Building Bazley's bound for ¹Σ⁺, ³Σ⁺ and ³Π in NeB¹³⁺ at R = 0.4 bohr

Two electrons move in the continuum around fixed nuclei: Ne and B are a distance R apart, where R = 0.4. In atomic units Ĥ = h₁ + h₂ + 1/r₁₂, with h = −∇²/2 − 10/r_Ne − 5/r_B. Energies omit the nuclear repulsion, 50/0.4 = 125. The point group is C∞v, of whose rotations about the z axis only multiples of 45° are used to sort the states. In each of the sectors ¹Σ⁺ (totally symmetric), ³Σ⁺ and ³Π (transforming like x), the levels are E₀ ≤ E₁ ≤ …, with each multiplet counted once. Which configurations carry the lower bound on E₀?

Bounds are rounded outwards (lower ones down, upper ones up). Gaps and percentages come from the printed numbers.

The states of h below −5.5 are counted by the eigenvalues above 1 of its Birman–Schwinger kernel. Expanding that in 1300 Sturmians, with a bound on the rest, shows that eigenvalue number 31 is at most 0.949, so there are only 30: 10×σ + 6×π + 3×δ + φ. Gaussian orbitals |i⟩ approximate those, and 2×σ + 2×π more, marked °, allow for correlation. Bounds on their residuals prove h ≥ Σ eᵢ|i⟩⟨i| − 5.5(1 − P), where P projects on all 36. These are the main ones used below, with their radius about the centre of charge, their mean inverse distance from each kind of centre (which shows where they sit) and their e:

orbital | √⟨r²⟩ | ⟨1/r_Ne⟩ | ⟨1/r_B⟩ | e
1σ | 0.211 | 9.87 | 2.66 | −62.815
2σ | 0.356 | 3.14 | 5.78 | −33.634
1π | 0.460 | 2.82 | 2.23 | −22.492
3σ | 0.609 | 2.73 | 1.55 | −19.679
4σ | 0.64 | 2.12 | 2.29 | −14.283
5σ | 0.86 | 1.51 | 1.95 | −13.417
2π | 0.74 | 1.69 | 1.77 | −12.816
3π | 1.0 | 1.38 | 1.19 | −10.781
6σ | 1.2 | 1.32 | 0.92 | −9.721
7σ | 1.3 | 1.11 | 1.18 | −7.762
5π | 1.5 | 0.94 | 0.97 | −7.136
6π | 1.8 | 0.81 | 0.73 | −6.295
10σ | 2.0 | 0.78 | 0.60 | −5.796
11σ° | 0.64 | 4.73 | 4.65 | −1.823
8π° | 0.75 | 4.51 | 2.07 | 0.301
12σ° | 0.69 | 9.28 | 2.01 | 2.851

Without repulsion a configuration has its bare energy, the sum of its e. A state with an electron outside P is only known to lie above −62.815 − 5.5 = −68.315, a ceiling on every bound from these orbitals. Bazley's projection restores part of the repulsion: by Cauchy–Schwarz, 1/r₁₂ is at least the operator that is (Q r₁₂ Q)⁻¹ on a set Q of configurations and 0 elsewhere, so that replacement lowers every level. A bound is set either by an eigenvalue of the matrix inside Q or by something left outside. Q starts from the lowest configuration. Each later step adds the lowest one outside if that holds the bound down, and otherwise the one that gains most at that step. The first few give a certificate: with their bare energies D on a diagonal and a rounded matrix M ≥ Q r₁₂ Q, completing squares in D + M⁻¹ − x leaves as many negative ones as there are eigenvalues below x. That is done with the exact M⁻¹ and shown rounded, without terms under 0.0005, and rounding M and x can leave it a little below the table's row for the same configurations. The conclusions use each table's last row, and not these short certificates.

¹Σ⁺ has 12·13/2 (σ⊗σ) + 8·9/2 (π⊗π) + 3·4/2 (δ⊗δ) + 1·2/2 (φ⊗φ) = 121 configurations. From above, 128 correlated Gaussians give −119.6179, which leaves 6.0121 to recover from bare (1σ)².

added to Q | its bare energy | bound set by | E₀ ≥ | recovered
(1σ)² | −62.815 − 62.815 = −125.630 | Q's matrix | −121.139 | 74.7%
1σ 2σ | −62.815 − 33.634 = −96.449 | Q's matrix | −121.025 | 76.6%
1σ 3σ | −62.815 − 19.679 = −82.494 | Q's matrix | −120.923 | 78.3%
1σ 12σ° | −62.815 + 2.851 = −59.964 | Q's matrix | −120.791 | 80.5%
1σ 6σ | −62.815 − 9.721 = −72.536 | Q's matrix | −120.726 | 81.6%
1σ 10σ | −62.815 − 5.796 = −68.611 | Q's matrix | −120.640 | 83.0%
1σ 5σ | −62.815 − 13.417 = −76.232 | Q's matrix | −120.607 | 83.5%
all 121 |  | Q's matrix | −120.274 | 89.1%

For the first three, with x = −120.933:

rows of M | rows of M⁻¹, to four decimals | diagonal of D + M⁻¹ − x
0.223  −0.050  −0.055 | 4.7133  0.5300  0.4467 | 0.0163
−0.050  0.416  0.034 | 0.5300  2.4759  −0.1019 | 26.9599
−0.055  0.034  0.540 | 0.4467  −0.1019  1.9038 | 40.3428

The quadratic form is about 40.343(v₃ + 0.011v₁ − 0.003v₂)² + 26.960(v₂ + 0.020v₁)² + 0.0009v₁². Outside Q nothing is below 1σ 4σ at −77.098, so E₀ ≥ −120.933, against the table's −120.923.

³Σ⁺ has 12·11/2 (σ⊗σ) + 8·7/2 (π⊗π) + 3·2/2 (δ⊗δ) = 97 configurations. From above, 256 correlated Gaussians give −93.9530, which leaves 2.4960 to recover from bare 1σ 2σ.

added to Q | its bare energy | bound set by | E₀ ≥ | recovered
1σ 2σ | −62.815 − 33.634 = −96.449 | Q's matrix | −94.255 | 87.9%
1σ 5σ | −62.815 − 13.417 = −76.232 | Q's matrix | −94.223 | 89.2%
2σ 3σ | −33.634 − 19.679 = −53.313 | Q's matrix | −94.205 | 89.9%
1σ 4σ | −62.815 − 14.283 = −77.098 | Q's matrix | −94.187 | 90.6%
2σ 11σ° | −33.634 − 1.823 = −35.457 | Q's matrix | −94.173 | 91.2%
2σ 4σ | −33.634 − 14.283 = −47.917 | Q's matrix | −94.162 | 91.6%
2σ 7σ | −33.634 − 7.762 = −41.396 | Q's matrix | −94.153 | 92.0%
all 97 |  | Q's matrix | −94.058 | 95.8%

For the first three, with x = −94.212:

rows of M | rows of M⁻¹, to four decimals | diagonal of D + M⁻¹ − x
0.457  −0.078  −0.055 | 2.2409  0.1965  0.1593 | 0.0039
−0.078  0.870  0.024 | 0.1965  1.1677  −0.0231 | 19.1477
−0.055  0.024  0.744 | 0.1593  −0.0231  1.3566 | 42.2556

The quadratic form is about 42.256(v₃ + 0.004v₁ − 0.001v₂)² + 19.148(v₂ + 0.010v₁)² + 0.0013v₁². Outside Q nothing is below 1σ 3σ at −82.494, so E₀ ≥ −94.212, against the table's −94.205.

³Π has 12·8 (σ⊗π) + 8·3 (π⊗δ) + 3·1 (δ⊗φ) = 123 configurations. From above, 256 correlated Gaussians give −82.8426, which leaves 2.4644 to recover from bare 1σ 1π.

added to Q | its bare energy | bound set by | E₀ ≥ | recovered
1σ 1π | −62.815 − 22.492 = −85.307 | Q's matrix | −83.202 | 85.4%
1σ 3π | −62.815 − 10.781 = −73.596 | Q's matrix | −83.140 | 87.9%
1σ 8π° | −62.815 + 0.301 = −62.514 | Q's matrix | −83.099 | 89.6%
1σ 6π | −62.815 − 6.295 = −69.110 | Q's matrix | −83.052 | 91.5%
1σ 2π | −62.815 − 12.816 = −75.631 | Q's matrix | −83.034 | 92.2%
1π 3σ | −22.492 − 19.679 = −42.171 | Q's matrix | −83.016 | 93.0%
1σ 5π | −62.815 − 7.136 = −69.951 | Q's matrix | −83.006 | 93.4%
all 123 |  | Q's matrix | −82.916 | 97.0%

For the first three, with x = −83.104:

rows of M | rows of M⁻¹, to four decimals | diagonal of D + M⁻¹ − x
0.476  −0.122  −0.056 | 2.2178  0.3187  0.2997 | 0.0148
−0.122  0.977  −0.136 | 0.3187  1.1052  0.3008 | 10.6132
−0.056  −0.136  0.559 | 0.2997  0.3008  1.8921 | 22.4821

The quadratic form is about 22.482(v₃ + 0.013v₁ + 0.013v₂)² + 10.609(v₂ + 0.030v₁)² + 0.0014v₁². Outside Q nothing is below 1σ 2π at −75.631, so E₀ ≥ −83.104, against the table's −83.099.

Taking out of the full Q every configuration with an orbital of one symmetry lowers the bounds by:

orbitals | ¹Σ⁺ | ³Σ⁺ | ³Π
σ | 5.356 (to bare (1σ)²) | 2.391 (to bare 1σ 2σ) | 2.391 (to bare 1σ 1π)
π | 0.132 | 0.020 | 2.391 (to bare 1σ 1π)
δ | under 0.001 | under 0.001 | 0.009
φ | under 0.001 | unused | under 0.001

The full bounds took 20 s. In the vector that attains each (uncertified), the slack comes from the projected repulsion and from replacing h by e. Those two parts reach from the unrounded bound up to that vector's own true energy, and so need not add up to the gap to the Gaussians' upper bound. That gap is also given relative to the ionization energy (the ion's ground energy, from a separate trial function, less this level's upper bound: −62.805 + 119.617 = 56.812 for ¹Σ⁺, −62.805 + 93.953 = 31.148 for ³Σ⁺, −62.805 + 82.842 = 20.037 for ³Π).

sector | leading weights | true − projected repulsion | ⟨h₁ + h₂⟩ − bare | gap
¹Σ⁺ | (1σ)² 0.998, 1σ 2σ 0.00078, 1σ 3σ 0.00042 | 5.9327 − 5.2790 = 0.6537 | 0.0317 | 0.6561 (1.2%)
³Σ⁺ | 1σ 2σ 0.999, 1σ 4σ 0.00020, 1σ 5σ 0.00015 | 2.4686 − 2.3755 = 0.0931 | 0.0184 | 0.1050 (0.34%)
³Π | 1σ 1π 0.996, 1σ 3π 0.0016, 1σ 2π 0.00066 | 2.4068 − 2.3458 = 0.0610 | 0.0215 | 0.0734 (0.37%)